Completing the square for a Coulomb-plus-quadratic potential in five dimensions

(a) A particle in five dimensions has H = −∇² + V with V = r²/4 − 1/r (ħ²/2m = 1). E₀ is its lowest energy. Bound E₀ from below by factorizing H, and from above by a trial state.
(b) As in (a), with V = 4r² − 1/r.

Bounds are rounded outwards (lower ones down, upper ones up). Gaps, and the percentages by which bounds miss, come from the rounded numbers as printed.

(a) The ground state has no node, so work among radial states. Here ∇²ψ = ψ″ + 4ψ′/r, with weight r⁴.

For real W(r), integrating ‖ψ′ + Wψ‖² by parts gives H = A†A + U, with A = d/dr + W and U = V + div W − W², where div W = W′ + 4W/r (it is enough to treat ψ that vanish near r = 0). As A†A ≥ 0, E₀ ≥ inf U, and a number lies under U if the difference can be written with no negative term.

With W = a, U = r²/4 − a² + (4a − 1)/r, and inf U is largest near a = 1.07. For W = 1,
  div W = 4/r and W² = 1
  U = r²/4 − 1 + 3/r
  r(U − 16/11) = r³/4 − 27r/11 + 3 = (1/4)r(r − 2)² + (r − 19/11)² + 2/121 ≥ 0
so E₀ ≥ 16/11 > 1.4545.

With W = br + a, U = (1/4 − b²)r² − 2abr + 5b − a² + (4a − 1)/r, and inf U is largest near a = 0.250 and b = 0.444. For W = 7r/16 + 1/4,
  div W = 35/16 + 1/r and W² = 49r²/256 + 7r/32 + 1/16
  U = 15r²/256 − 7r/32 + 17/8
  U − 461/240 = 15r²/256 − 7r/32 + 49/240 = (15/256)(r − 28/15)² ≥ 0
so E₀ ≥ 461/240 > 1.9208.

Upper bound. The mean energy of any trial state is at least E₀. The state ψ = e^(−a²r²/2) has ⟨rⁿ⁺²⟩/⟨rⁿ⟩ = (n + 5)/(2a²) and ⟨r⟩ = 8/(3√π·a), and kinetic energy 5a²/2. So ⟨H⟩ = 5a²/2 + 5/(8a²) − 4a/(3√π), which has a minimum near a = 0.748, and a = 3/4 gives E₀ ≤ 45/32 + 10/9 − 1/√π = 725/288 − 1/√π < 1.9532.

So 1.9208 ≤ E₀ ≤ 1.9532, a gap of 2.3% of the kinetic energy (1.40). Numerically (uncertified) E₀ ≈ 1.94918. On the same scale the lower bounds 1.4545 and 1.9208 miss it by 35% and 2.0%, and the upper by 0.29%. In the numerical state, and for the last W, ⟨A†A⟩ makes up 2% of E₀ − 461/240 and ⟨U − 461/240⟩ the other 98%.

(b) With W = a, U = 4r² − a² + (4a − 1)/r, and inf U is largest near a = 2.07. For W = 2,
  div W = 8/r and W² = 4
  U = 4r² − 4 + 7/r
  r(U − 111/16) = 4r³ − 175r/16 + 7 = 4r(r − 7/8)² + 7(r − 1)² ≥ 0
so E₀ ≥ 111/16 > 6.937.

With W = br + a, U = (4 − b²)r² − 2abr + 5b − a² + (4a − 1)/r, and inf U is largest near a = 0.250 and b = 1.89. For W = 15r/8 + 1/4,
  div W = 75/8 + 1/r and W² = 225r²/64 + 15r/16 + 1/16
  U = 31r²/64 − 15r/16 + 149/16
  U − 2197/248 = 31r²/64 − 15r/16 + 225/496 = (31/64)(r − 30/31)² ≥ 0
so E₀ ≥ 2197/248 > 8.858.

Upper bound. The state ψ = e^(−a²r²/2) has ⟨rⁿ⁺²⟩/⟨rⁿ⟩ = (n + 5)/(2a²) and ⟨r⟩ = 8/(3√π·a), and kinetic energy 5a²/2. So ⟨H⟩ = 5a²/2 + 10/a² − 4a/(3√π), which has a minimum near a = 1.45, and a = 29/20 gives E₀ ≤ 841/160 + 4000/841 − 29/(15√π) < 8.922.

So 8.858 ≤ E₀ ≤ 8.922, a gap of 1.2% of the kinetic energy (5.28). Numerically (uncertified) E₀ ≈ 8.9178. On the same scale the lower bounds 6.937 and 8.858 miss it by 38% and 1.1%, and the upper by 0.080%. In the numerical state, and for the last W, ⟨A†A⟩ makes up 1% of E₀ − 2197/248 and ⟨U − 2197/248⟩ the other 99%.